Local-energy lower bounds in the ¹S sector of charges −1, −1, +5/4 with masses 1, 1, 1

Particles 1, 2 and 3 have charges −1, −1, +5/4 and masses 1, 1, 1, and move in continuous space. The first two are identical, with spin ½. With ħ = 1,
H = p₁²/2 + p₂²/2 + p₃²/2 − 1.25/r₁ − 1.25/r₂ + 1/r₁₂,
where r₁ and r₂ are measured from particle 3 and p₃ = −p₁ − p₂.
The ¹S sector has L = 0, even parity and symmetry in the positions of 1 and 2. Its continuum starts at E∞ = −0.390625, the 1s energy of the pair (1, 3), whose reduced mass is 0.5. Bound the bottom E₁ of its spectrum from below without knowing any higher level, with gaps relative to the binding energy B = E∞ − E₁.

Bounds and the final range are rounded outwards (lower ends down, upper ends up). Gaps come from the printed numbers.

Barta's inequality. Take φ = exp(−S), which needn't be normalizable. Writing ψ = φf gives ⟨H⟩ = ∫ |φ|² Σᵢ|∇ᵢf|²/(2mᵢ) + ⟨Hφ/φ⟩, so E₁ is at least the infimum of the local energy Hφ/φ = V + Σᵢ(ΔᵢS − |∇ᵢS|²)/(2mᵢ). The poles of the potential V cancel if S's slope in each distance is exactly that pair's reduced mass times its attraction, here 0.5 × 1.25 and −0.5 × 1. That gives S₀ = 0.625r₁ + 0.625r₂ − 0.5r₁₂ and, with θᵢ the angle at particle i,
Hφ/φ = −1.03125 + 0.3125 cos θ₁ + 0.3125 cos θ₂ − 0.390625 cos θ₃.
This is least on a straight line, since a stationary triangle would need all three cosines' coefficients to share a strict sign. With particle 1, 2 or 3 in the middle it is −1.421875, −1.421875 or −0.015625, so E₁ ≥ −1.421875. Dropping the repulsion and p₃² gives −1.5625, which is worse. From above, 154 Hylleraas terms give E₁ ≤ −0.46546, which sets the scale B ≈ 0.07484.

Cubic corrections. Take S = S₀ + P/(ℓ² + r₁² + r₂²) with ℓ = 4, where the cubic P leaves those slopes unchanged wherever two particles meet. Hφ/φ is concave in P, so the best P solves a convex problem. Its terms were dropped one at a time, always the one least missed on a sample of triangles. The table admits them in the reverse order, and gives the best bound so far:
term added | E₁ ≥ | gap/B
r₁₂² | −1.421875 | 13
(r₁ + r₂)(r₁r₂ − r₁₂²) | −1.079 | 8.2
(r₁³ + r₂³) | −0.935 | 6.3
r₁₂³ | −0.922 | 6.1
[r₁r₂(r₁ + r₂ − r₁₂) + r₁₂(r₁² + r₂²)/2] | −0.779 | 4.2
(r₁² + r₂²) | −0.737 | 3.6
With all the terms, ℓ = 1 gives −0.888, ℓ = 8 gives −0.84 and ℓ = 20 gives −1.093.

Certificates. Clearing denominators turns Hφ/φ − E into a polynomial of degree 11, and its Bernstein coefficients are checked to be nonnegative on boxes of size and shape that cover all triangles, however large. With P's coefficients rounded, which can cost a little,
P = 1.9r₁₂² − 0.2(r₁ + r₂)(r₁r₂ − r₁₂²) proves E₁ ≥ −1.081;
P = 1.7r₁₂² − 0.18(r₁³ + r₂³) − 0.017r₁₂³ − 0.12(r₁ + r₂)(r₁r₂ − r₁₂²) proves E₁ ≥ −0.933;
P = 0.78(r₁² + r₂²) + 1.6r₁₂² − 0.53(r₁³ + r₂³) − 0.32r₁₂³ − 0.49(r₁ + r₂)(r₁r₂ − r₁₂²) + 0.57[r₁r₂(r₁ + r₂ − r₁₂) + r₁₂(r₁² + r₂²)/2] proves E₁ ≥ −0.744. On a few triangles, the local energy of S₀ compares as follows with that for the last P, whose three parts use the unrounded slopes:
r₁, r₂, r₁₂ | Hφ/φ for S₀ | S's three slopes | V | terms linear in S | quadratic term | Hφ/φ
1, 2, 1 | −1.42 | 0.638, 0.516, −0.240 | −0.8750 | 1.3336 | −1.0901 | −0.6315
1, 2, 2 | −0.78 | 0.648, 0.548, −0.0845 | −1.38 | 1.67 | −0.76 | −0.47
1, 2, 3 | −0.02 | 0.694, 0.605, −0.0207 | −1.54 | 1.91 | −0.40 | −0.03
1, 5, 4 | −1.42 | 0.631, 0.140, 0.108 | −1.25 | 1.31 | −0.46 | −0.40
4, 5, 1 | −1.42 | 0.496, 0.309, −0.301 | 0.43750 | −0.15402 | −0.64103 | −0.35755
6, 8, 10 | −0.59 | 0.394, 0.130, 0.141 | −0.26 | 0.04 | −0.24 | −0.46

What holds the cubic bound down at ℓ = 4. The dual optimum (uncertified) is a distribution over the triangles where Hφ/φ is least, here with r₁ ≤ r₂. Each row merges nearby triangles and shows the heaviest:
weight | r₁, r₂, r₁₂
49% | 3.00, 3.01, 4.99
20% | 1.28, 1.28, ≈ 0 (flat)
14% | infinitely large, as 1.00 : 1.00 : ≈ 0 (flat)
10% | ≈ 0, 2.70, 2.70 (flat)
7% | infinitely large, as ≈ 0 : 1.00 : 1.00 (flat)
< 1% | all others

Higher degrees. Take S = S₀ + P/(ℓ² + r₁² + r₂²)ⁿ, with P of degree 2n + 1 and ℓ from a coarse scan:
n | coefficients | ℓ | E₁ ≥ | gap/B | seconds
1 | 6 | 4 | −0.737 | 3.6 | 0.6
2 | 23 | 4 | −0.51 | 0.60 | 2
3 | 55 | 2 | −0.4765 | 0.15 | 10
4 | 106 | 4 | −0.46704 | 0.021 | 30
So −0.46704 ≤ E₁ ≤ −0.46546. The binding energy lies between 0.07483 and 0.07642.